Stability against breakup of t t d̄ p̄

Four point charges move in continuous three-dimensional space, with H = Σ pᵢ²/2mᵢ + Σᵢ<ⱼ qᵢqⱼ/rᵢⱼ and ħ = 1. Particles 1 to 4 are t, t, d̄, p̄, with charges +1, +1, −1, −1 and masses 26.58, 26.58, 17.75, 8.88 in muon masses, so that energies are in muonic hartree. Only Coulomb forces act, and nothing decays. E is the bottom of the spectrum, at zero total momentum, with identical particles symmetric in space. Labels such as 13 name groups of particles. Is there a bound state, and by how much?

All bounds are rounded outwards (lower ones down, upper ones up), with T and the required −V rounded up. Percentages come from the printed numbers and, except the first trial function's, are rounded down.

By the HVZ theorem the continuum starts at the lowest breakup into two fragments. A trial energy proves binding only against lower bounds on those. A fragment with no attraction counts as 0, and a pair with attraction −g/r and ν = 1/mᵢ + 1/mⱼ has −g²/(2ν). Triples are bounded below by a verified local energy (Barta) or by their pairs. Upper bounds come from Gaussians or from their own breakups. Rounded outwards:
13 (t d̄), 23: g = 1, ν = 1/26.58 + 1/17.75, energy [−5.3214, −5.3213]
14 (t p̄), 24: g = 1, ν = 1/26.58 + 1/8.88, energy [−3.3282, −3.3281]
123 (t t d̄): [−5.6303, −5.6030], at least 5.2% below its pair 13
124 (t t p̄): [−3.5737, −3.5521], at least 6.7% below its pair 14
134 (t d̄ p̄), 234: [−5.3297, −5.3213], not shown to be below its pair 13

The breakups, up to symmetry, are:
fragments | their charges | energy
13 + 24 | 0, 0 | [−8.6496, −8.6494]
123 + 4 | +1, −1 | [−5.6303, −5.6030]
134 + 2 | −1, +1 | [−5.3297, −5.3213]
124 + 3 | +1, −1 | [−3.5737, −3.5521]
12 + 34 | +2, −2 | 0
The lowest is 13 + 24.

A first trial function is exp(−Σ aᵢⱼrᵢⱼ²), with a₁₃ = a₂₃ = 14, a₁₄ = a₂₄ = 5.1 and the rest zero. Its kinetic energy is (3/2)Σaν ≈ (3/2)(2 × 14 × 0.09396 + 2 × 5.1 × 0.1502) ≈ 6.24. Each ⟨1/r⟩ is √(8/(πΩ)), where Ω is the pair's resistance in a network of conductances aᵢⱼ: Ω₁₂ = 0.1047, Ω₁₃ = Ω₂₃ = 0.06189, Ω₁₄ = Ω₂₄ = 0.1242, Ω₃₄ = 0.1338. The potential energy is 4.932 − 2 × 6.414 − 2 × 4.528 + 4.363 ≈ −12.59. The total, about −6.35, is 27% short of −8.6496.

Sums of such Gaussians, symmetrized and with every aᵢⱼ locally optimized as a random search adds terms, under a growing cap on their widths, give in ball arithmetic the upper bounds U. Margins are relative, and rounded down.
Gaussians | U | margin below −8.6496 | seconds
1 | −7.37 | −14.8% | 0.06
3 | −8.44 | −2.43% | 0.2
8 | −8.81 | 1.85% | 0.6
20 | −8.9476 | 3.44% | 2.2
60 | −8.9754 | 3.76% | 6.1
200 | −8.9777 | 3.79% | 23

U first passes −8.6496 with eight Gaussians. The system is bound, by at least 0.328. A separate splitting of H into triples gives E ≥ −10.132, so the binding energy is at most 1.49.

In the last trial state (⟨1/r⟩ is rounded so as to raise the energy, and ⟨r⟩ is uncertified):
pairs | qᵢqⱼ | ⟨1/r⟩ | ⟨r⟩ | ⟨r⟩ of the pair alone
12 | +1 | 4.0929 | 0.317 | –
13, 23 | −1 | 7.6142 | 0.225 | 0.141
14, 24 | −1 | 5.2783 | 0.290 | 0.225
34 | +1 | 3.7370 | 0.355 | –
Its potential energy is thus V ≤ −17.955, and its kinetic energy is found to be T ≤ 42.508/m₁ + 42.508/m₂ + 57.691/m₃ + 22.458/m₄. For other masses the same state, best dilated, gives E ≤ −V²/(4T). That proves binding if it's below each breakup whose fragments don't have opposite charges, since a 1/r tail binds any that do. For example:
change | T | E ≤ | those breakups ≥ | verdict
m₁ × 0.8 | 9.3776 | −8.594 | −8.454 (14 + 23) | bound
m₁ × 1.25 | 8.6579 | −9.308 | −9.113 (13 + 24) | bound
m₃ × 0.8 | 9.7903 | −8.232 | −7.956 (13 + 24) | bound
m₃ × 1.25 | 8.3278 | −9.677 | −9.375 (13 + 24) | bound
m₄ × 0.8 | 9.6101 | −8.386 | −8.125 (13 + 24) | bound
m₄ × 1.25 | 8.4720 | −9.513 | −9.237 (13 + 24) | bound
m₁ and m₂ × 0.8 | 9.7774 | −8.243 | −7.970 (13 + 24) | bound
m₁ and m₂ × 1.25 | 8.3381 | −9.665 | −9.289 (13 + 24) | bound
At the original masses it's enough that −V ≥ 17.625 > √(4 × 8.9778 × 8.6496). The repulsions add up to at most 7.830 and can only raise thresholds, so they could all be 4.2% stronger.

Suppose that only one level of the trial state's symmetry lay below ρ = −8.6496, which isn't proved. With the state's variance of 1.52 and ρ − U ≥ 0.328, Temple's inequality would give E ≥ −8.977703 − 1.52/0.328 ≥ −13.62, no better than −10.132. A further calculation, which weights the residual by the inverse kinetic energy (Lehmann and Goerisch), would give −8.98316. Without the hypothesis, this shows only that some level lies between that value and ρ.